Weighted cluster bounds for the periodic Anderson model on the checkerboard lattice at n = 5/2

Spin-½ electrons move on an infinite two-dimensional lattice with sites A and B in each cell. Each site i also has a second orbital, labelled i′. Each cell's bonds, with the far end's cell offset in brackets, are of two types:
  α (sides): A–B, A–B(1,0), B–A(0,1), A–B(1,−1), with t = 1
  β (diagonals): A–A(1,0), B–B(0,1), with t = 0.25
Each site has six bonds.

  H = −Σ_bonds t T_ij + Σ_sites [U₂ d_i′ + ε′ n_i′ − v T_ii′],

with T_ij = Σ_σ (c†_iσ c_jσ + h.c.), n_i = n_i↑ + n_i↓ and d_i = n_i↑ n_i↓. Here U₂ = 6, ε′ = −3 and v = 1.5. There are n = 5/2 electrons per site, or 5 per cell, and e is the ground-state energy per site. How well do clusters of 2 to 4 sites, and stars, bound e from below?

Bounds are rounded outwards (lower ones down, upper ones up), and levels are rounded down unless marked “about”. Unless stated otherwise, gaps and percentages come from the printed numbers.

Single bonds. Sharing each site's terms equally among its bonds writes H − μ Σ (n_i + n_i′), with μ = 2.3, as a sum of two-site operators h.
  α, 4 per cell: h = −T_12 − 0.25(T_11′ + T_22′) + (d_1′ + d_2′) − (53/60)(n_1′ + n_2′) − (23/60)(n_1 + n_2). With N = 0 to 8 electrons the lowest levels are 0, −17/15 − 0.25√2 ≥ −1.4869, −2.9681, −3.8620, −4.6278, −4.6287, −4.5014, −103/30 − 0.25√2 ≥ −3.7869 and −46/15.
  β, 2 per cell: h = −0.25(T_11′ + T_12 + T_22′) + (d_1′ + d_2′) − (53/60)(n_1′ + n_2′) − (23/60)(n_1 + n_2). The levels are 0, −91/120 − 0.125√5 ≥ −1.0379, −2.0269, −2.7698, −3.3064, −3.5365, −3.5602, −367/120 − 0.125√5 ≥ −3.3379 and −46/15.
A cell has ⟨Σ (n_i + n_i′)⟩ = 5, so e ≥ [4 × (−4.6287) + 2 × (−3.5602) + 2.3 × 5]/2 = −7.0676.

Stars. Give each site its own terms, with μ = 1.5, and half of each of its bonds. Its neighbours then enter through a single orbital 2, with hopping ½√(Σt²).
  Σt² = 4 × 1² + 2 × 0.25², so h = −√1.03125 T_12 − 1.5 T_11′ + 6 d_1′ − 4.5 n_1′ − 1.5 n_1, with lowest levels 0, −5.1519, −8.1950, −9.1482, −9.0948, −8.1971 and −6 for N = 0 to 6.
So e ≥ [2 × (−9.1482) + 1.5 × 5]/2 = −5.3982.

Upper bounds come from trial states. Uncorrelated sites, filled at random so as to minimize just the on-site terms, have energy about −4.2377. A Hartree–Fock state in a doubled cell (local spins up to 0.38 per orbital, hardly any net spin) gives e ≤ −4.9053. Separate strips holding 2/3 of the bonds, in matrix-product states of bond dimension 120, give e ≤ −4.9086. A gap is the distance from a lower bound to −4.9086, relative to the energy −4.2377 + 4.9086 = 0.6709 gained over the uncorrelated sites.

Anderson's clusters. Averaging a ground state over the lattice's symmetries keeps its energy and gives equivalent terms equal means. All sites are equivalent. So if a cluster operator h has the same total coefficient, for each type of term, as one cell of H − μ Σ (n_i + n_i′), then 2e − 5μ = ⟨h⟩, which is at least the lowest level λ of h over all sectors of particle number and Sᶻ. Each bound has its own best μ, and a cluster's means refer to a mixture of the lowest states of h with the right density. The table gives the lower bound on e when each total is shared equally, and when the shares are optimized. Sites are named by position, so B10 is site B of cell (1,0).
row | sites | shape | bonds | largest sector | equal weights | optimized | gap | seconds
(a) | A01 B10 A11 | triangle | 2α 1β | 400 | −5.8857 | −5.7749 | 129% | 0.2
(b) | A01 B10 A11 B11 | complete graph | 4α 2β | 4900 | −5.5046 | −5.5046 | 89% | 1
No row reaches the star bound.

Number the sites as listed, from 1. Row (a) has bonds α 12 23, β 13. In its certificate, at μ = 1.99, h is the sum over rows of the coefficient times the average of the operators.
operators | equal share | mean at equal shares (uncertified) | optimized coefficient, rounded
T_ii′, total −3:
  T_11′, T_33′ | 2/3 | 1.05 | −1.08
  T_22′ | 1/3 | 0.88 | −1.92
d_i′, total 12:
  d_1′, d_3′ | 2/3 | 0.22 | 3.96
  d_2′ | 1/3 | 0.34 | 8.04
n_i′, total −9.98:
  n_1′, n_3′ | 2/3 | 1.19 | −3.53
  n_2′ | 1/3 | 1.32 | −6.45
n_i, total −3.98:
  n_1, n_3 | 2/3 | 1.36 | −1.72
  n_2 | 1/3 | 1.08 | −2.26
The terms that leave no choice add −4(T_12 + T_23)/2 − 0.5 T_13.
With 0, 1, 2, … electrons the lowest levels are about 0.00, −7.41, −13.06, −16.47, −18.42, −20.24, −21.13, −21.500, −21.499, −21.11, −20.58, −18.71, −15.92. The proved minimum gives e ≥ [−21.5005 + 1.99 × 5]/2 ≥ −5.7753. A separate certificate, not shown, has less rounded coefficients, and its own minimum over all particle numbers gives −5.7749. Equal weights let ⟨n_1⟩ exceed ⟨n_2⟩ by 0.28, and the optimum brings both to about 1.26.

Reweighting (a) gains 0.1108, or 11% of its gap at equal weights. By the unrounded bounds of separate runs, reweighting only n_i′ with n_i gives 39% of that gain, only d_i′ gives 8% and only T_ii′ gives 6%. Reweighting all but n_i′ with n_i gives 20%, all but d_i′ gives 77% and all but T_ii′ gives 40%.

The gap 0.8663 of (a) splits among the terms of H by the difference of their uncertified means:
term | coefficient per site | mean in the bound | in the best trial state | part of the gap
T_ii′ | −1.5 | 1.11520 | 1.11674 | −0.0023
T_ij on α bonds | −2 | 0.99269 | 0.44089 | 1.1036
T_ij on β bonds | −0.25 | 0.01473 | −0.03258 | 0.0118
d_i′ | 6 | 0.26879 | 0.17303 | −0.5746
n_i′ | −3 | 1.24189 | 1.13269 | 0.3276
These approximate parts add up to 0.8661.

Result: −5.3982 ≤ e ≤ −4.9086, a gap of 73%. The lower bound comes from the stars, as worked above.